Bound states of a network with four attractive vertices and one lead

The wires are AB, EH, EI, FG, GH, GI of length 1; AC, CD, DE, DF, HI of length 2. A half-infinite lead starts at E. A continuous ψ has the energy ∫ψ′² + Σαψ(vertex)², with α = −3 at B, E and H; α = −2 at A; α = 0 at D; α = 2 at C, F, G and I. Count the levels λ = −κ² below the continuum, and bound them.

Bounds on λ and κ are rounded outwards (lower ones down, upper ones up), and for the supersolution κ coth κℓ is rounded down and κ/sinh κℓ up. Percentages and factors come from the printed bounds, and are rounded up.

For given vertex values, named after the vertices, the least energy is approached with ψ linear on the wires and nearly constant on the leads:

−A²/2 − 2B² + 3C² + 3D²/2 − E²/2 + 7F²/2 + 5G² − H²/2 + 9I²/2 − 2AB − AC − CD − DE − DF − 2EH − 2EI − 2FG − 2GH − 2GI − HI
= −2(B + A/2)² + 3(C − A/6 − D/6)² − (1/12)(A + D)² + (3/2)(D − E/3 − F/3)² + (10/3)(F − E/20 − 3G/10)² − (27/40)(E + 2G/27 + 40H/27 + 40I/27)² + (127/27)(G − 25H/127 − 25I/127)² + (203/254)(H + I)² + 5I².

With three negative squares, there are exactly three negative levels.

Cutting every wire at its midpoint lowers all levels, and forcing ψ = 0 at a vertex's neighbours raises the lowest. Either way, each attractive vertex is left at the centre of a star, whose κ solves one equation.

vertex | cut star | pinned star
A | κ[tanh(κ/2) + tanh(κ)] = 2, κ ≤ 1.362 | κ[coth(κ) + coth(2κ)] = 2, κ ≥ 0.742
B | κ[tanh(κ/2)] = 3, κ ≤ 3.244 | κ[coth(κ)] = 3, κ ≥ 2.98
E | κ[1 + 2 tanh(κ/2) + tanh(κ)] = 3, κ ≤ 1.08 | κ[1 + 2 coth(κ) + coth(2κ)] = 3, κ ≥ 0.344
H | κ[2 tanh(κ/2) + tanh(κ)] = 3, κ ≤ 1.421 | κ[2 coth(κ) + coth(2κ)] = 3, κ ≥ 0.631

So −10.6 ≤ λ₁ ≤ −8.88.

For given vertex values, the least energy plus κ²∫ψ² is a quadratic form. Its matrix Q has the diagonal α + κ×(leads) + Σκ coth κℓ and the off-diagonals −κ/sinh κℓ. At κ = 3.01, (κ coth κℓ, κ/sinh κℓ) is (3.024, 0.298) for ℓ = 1; (3.010, 0.015) for ℓ = 2. Rounded down and applied to (4, 50, 1, 1, 1, 1, 1, 1, 1), Q gives

A: 4.034×4 − 0.298×50 − 0.015×1 = 1.221
B: 0.024×50 − 0.298×4 = 0.008
C: 8.020×1 − 0.015×(4 + 1) = 7.945
D: 9.030×1 − 0.015×(1 + 1 + 1) = 8.985
E: 9.068×1 − 0.015×1 − 0.298×(1 + 1) = 8.457
F: 8.034×1 − 0.015×1 − 0.298×1 = 7.721
G: 11.072×1 − 0.298×(1 + 1 + 1) = 10.178
H: 6.058×1 − 0.298×(1 + 1) − 0.015×1 = 5.447
I: 11.058×1 − 0.298×(1 + 1) − 0.015×1 = 10.447

Such a positive vector with no negative row (a supersolution) makes Q positive semidefinite, so λ₁ ≥ −9.0601. In general Q has one negative pivot for each level below −κ². Take the pivots from A to I.

At κ = 3.008 they are 4.03, 0.00070, 8.01, 9.02, 9.06, 8.03, 11.1, 6.04, 11.0, and at 3.007 the negative one is B's −0.00032, so −9.0481 ≤ λ₁ ≤ −9.0420.
At κ = 1.012 they are 0.368, −3.63, 4.00, 3.13, 1.68, 4.34, 5.79, 0.135, 0.082, and at 1.011 the negative ones are B's −3.6 and I's −0.066, so −1.0242 ≤ λ₂ ≤ −1.0221.
At κ = 0.29 they are −0.417, 0.358, 0.158, 0.251, −0.990, 3.49, 4.81, 0.255, 5.14, and at 0.289 the negative ones are A's −0.42, E's −30 and H's −0.74, so −0.08410 ≤ λ₃ ≤ −0.08352.

Against those upper bounds, κ² of the deepest cut stars overstates the binding energies by at most 17%, 98% and a factor of 23, and the supersolution, with κ set just above the numerical ground state's, overstates the first by at most 0.21%.